Relaxation rate of a kinetically constrained three-state chain

In equilibrium the sites of an infinite chain independently hold 0, 1 or 2, with probabilities 1/6, 1/2 and 1/3. Site i is redrawn at rate 1 in the surroundings 0·1, 0·2, 1·1, 2·0, 2·1 and at rate 2 in the surroundings 0·0 (the dot is site i), and is frozen otherwise. Bound the generator's gap Δ.

All bounds are rounded outwards (lower ones down, upper ones up). The percentage width comes from the printed bounds.

Minus the generator is H = Σhᵢ, where hᵢ = g(1 − average over site i), and the rate g depends on the context, which is written with a dot for that site. A site with 1 on its right is always mobile, so that string can spread to free any site, and only constants are invariant.

On 2 free sites (in parentheses) between fixed ones, the slowest blocks of H are
0(00,01,02,10,11,12,20,21,22)2: [[15,−3,−2,−6,0,0,−4,0,0], [−1,8,−2,0,−3,0,0,−2,0], [−1,−3,9,0,0,−3,0,0,−2], [−2,0,0,6,0,0,−4,0,0], [0,−1,0,0,3,0,0,−2,0], [0,0,−1,0,0,3,0,0,−2], [−2,0,0,−6,0,0,8,0,0], [0,−1,0,0,−3,0,0,4,0], [0,0,−1,0,0,−3,0,0,4]]/6, characteristic polynomial x(x − 1)²(x − 2)(6x² − 12x + 1)(36x³ − 144x² + 125x − 12), eigenvalues 0, (6 − √30)/6, 0.109, 1 (×2), 1.09, …
2(00,01,02,10,11,20,21)2: [[10,−3,−2,−3,0,−2,0], [−1,8,−2,0,−3,0,−2], [−1,−3,4,0,0,0,0], [−1,0,0,3,0,−2,0], [0,−1,0,0,3,0,−2], [−1,0,0,−3,0,4,0], [0,−1,0,0,−3,0,4]]/6, characteristic polynomial x(x − 1)²(18x² − 36x + 13)(6x² − 12x + 1), eigenvalues 0, (6 − √30)/6, (6 − √10)/6, 1 (×2), (6 + √10)/6, …

Upper bounds. A test function Σₓe^(ikx)uₓ gives Δ ≤ f/S, its Dirichlet form over its variance, per site. Below, [w] is 1 where the string w occurs and 0 elsewhere. For u = [222] at k = 0, f sums probability × rate × |change|² over one direction of each move that contributes: 0(2→0)22 1/162 × 1/6 × 1; 0(2→1)22 1/162 × 1/2 × 1; 22(2→0)0 1/162 × 1/6 × 1; 22(2→0)1 1/54 × 1/6 × 1; 22(2→1)0 1/162 × 1/2 × 1; 22(2→1)1 1/54 × 1/2 × 1. S is the Fourier sum of the covariances at all distances. The best few distinct bounds from each length of string, with k the best multiple of π/2 or π/3 for each u:
u | mean | covariance at distance 0, 1, … | k | S | f | Δ ≤
[0] | 1/6 | 5/36 | 0 | 5/36 | 5/54 | 2/3
[12] | 1/6 | 5/36, −1/36 | π | 7/36 | 5/72 | 5/14
[22] | 1/9 | 8/81, 2/81 | 0 | 4/27 | 5/81 | 5/12
[122] | 1/18 | 17/324, −1/324, −1/324 | π/2 | 19/324 | 19/648 | 1/2
[222] | 1/27 | 26/729, 8/729, 2/729 | 0 | 46/729 | 5/243 | 15/46
Optimizing u on 1, 2, 3, 4, 5 sites (2, 6, 18, 54, 162 parameters, 0.1 s) gives Δ ≤ 2/3, 0.277, 0.174, 0.157, 0.150 at k = 0, π, π, π, π.

Lower bounds. Let εₘ be the least nonzero level of m consecutive terms with the worst fixed boundary. Terms more than 1 apart commute, so their products are ≥ 0, and ‖h‖ ≤ 2. Squaring the block and adding its translates, as Knabe did, then gives Δ ≥ (mεₘ − 2)/(m − 1), which no length below makes positive. More flexibly, a semidefinite program makes Σᵢⱼhᵢhⱼ/(m − |i − j|) − γΣhᵢ/m + Y⊗1 − 1⊗Y ≥ 0 on the block, where Y acts on the excited states of m − 1 terms, within each class of strings that they connect. Over all translates Y cancels and only distant products are missing, so H² ≥ γH and Δ ≥ γ.
m | largest matrix | εₘ ≥ | that boundary | unknowns in Y | γ | seconds
2 | 9 | 0.0871 | 0…2 | 18 | fails (≈ −0.60) | 0.03
3 | 27 | 0.0166 | 1…2 | 260 | fails (≈ −0.062) | 0.08
4 | 81 | 0.0125 | 1…2 | 3009 | 0.00360 | 6
5 | 243 | 0.00983 | 0…2 | – | not run | 0.2

What mattered at m = 4. Each version of that inequality is limited by a worst block state (uncertified), whose products at distance 0, 1, … add up to about the best γ, in units of its energy. With Y = 0 it has 13, 46, 38, 3% of its energy on successive terms, whereas Y forces equal shares.
version | % of its energy in the leading contexts | products by distance | γ
Y = 0 | 0·2: 64, 1·1: 14, 0·1: 9, 2·0: 6, the rest: 7 | 1.063, −1.407, 0.032, 0.004 | none
no products beyond distance 1 | 0·2: 72, 2·0: 11, 0·0: 11, 1·1: 3, the rest: 3 | 1.108, −1.343 | none
full | 0·2: 80, 0·0: 7, 2·0: 7, 2·1: 3, the rest: 3 | 1.0715, −1.2421, 0.1632, 0.0111 | 0.00360

So 0.00360 ≤ Δ ≤ 0.150, a width of 98% of the upper bound.